Torsional levels of dichloro(vinyl)borane

Let φ be the Cl–B–C–C dihedral angle of dichloro(vinyl)borane (SMILES C=CB(Cl)Cl). In cm⁻¹, on 2π-periodic functions,

H = −(d/dφ)F(d/dφ) + V, F = 1.44 + 0.19 cos 2φ,
V = 993 − 1070 cos 2φ + 77 cos 4φ.

V was fitted to MP2/def2-TZVP energies along a relaxed scan (rms error 2 cm⁻¹), and F to the inverse reduced moment of inertia; the rounded numbers define H. Let E₀ < E₁ < … be the levels whose states are even in φ and have period π. Bound the ground level E₀ and the spacings above it, and find what they prove about the shape of dichloro(vinyl)borane. All claims are about this model, not about experiment.

Bounds, including derived ones, the tabulated min U and any figure marked "at least" or "at most", are rounded outwards (lower ones down, upper ones up). Percentages come from the printed numbers.

Between 0° and 90°, V peaks at 90° (2140.0). The well at 0° has V = 0.000 and V″ = 3048.00, so its harmonic quantum is √(2·1.63000·3048.00) = 99.682 and its harmonic ground level 49.841.

For any S(φ), Barta's inequality with exp S gives E₀ ≥ min U, where U = V − (FS′)′ − FS′². A cosine series S makes U a polynomial in cos 2φ, whose minimum is checked by Sturm's theorem.

S = 7.5 cos 2φ gives U ≈ 831.00 − 1037.49 cos 2φ + 244.70 cos 4φ + 10.69 cos 6φ, with the minimum 48.33 at 7°.

S = 10.7285 cos 2φ − 0.78082 cos 4φ gives a U with the minima 49.5860 at 0° and 49.5860 at 12°.

S = 12.102138 cos 2φ − 1.333571 cos 4φ + 0.093729 cos 6φ gives a U with the minima 49.62570 at 5° and 49.62586 at 17°.

cosines in S | best min U found | distance to the upper bound 49.627853, relative to the zero-point energy 49.6 | time
1 | 48.3 | 2.7% | 70 ms
2 | 49.585 | 0.086% | 100 ms
3 | 49.6256 | 0.0045% | 200 ms
4 | 49.62770 | 0.00031% | 300 ms

Excited levels need another argument. Keep cos mφ for even m ≤ M. Within the omitted waves H ≥ 1.25m², and only the first 2 of them couple back, so a finite matrix bounds every level from below. That floor passes E₁ only from m ≈ √(248.4/1.25) = 14.1. The upper ends are Ritz values, and the results after this table use M = 36. Rows that would repeat the one above are left out.

M | E₀ | E₁ | time
6 | [−197, 74] | [105, 575] | 6 ms
12 | [−26, 51] | [53, 272] | 6 ms
18 | [49.6249, 49.6286] | [236, 249] | 7 ms
24 | [49.627851, 49.627853] | [248.43877, 248.43897] | 9 ms
30 | [49.627852, 49.627853] | [248.438911, 248.438912] | 10 ms

In this table Barta's bound with 4 cosines is passed at M = 24. The lowest harmonic level, 49.841, is too high by at least 0.21.

With E₁ in [248.438911, 248.438912], the spacing E₁ − E₀ is 198.81 to 198.82. The same truncation works in the other sectors, where the bounds are subtracted before rounding. Among sin mφ with even m, the lowest level is 99.539 to 99.540 above E₀. Among cos mφ with odd m, the lowest level is at most 8×10⁻¹⁰ above E₀. Among sin mφ with odd m, the lowest level is 99.539 to 99.540 above E₀. E₀ is about 2090.4 below the lowest peak, at 90°.

Gaps and ratios use the printed bounds unless stated. Intermediate decimals and uncertified values are each rounded from full precision.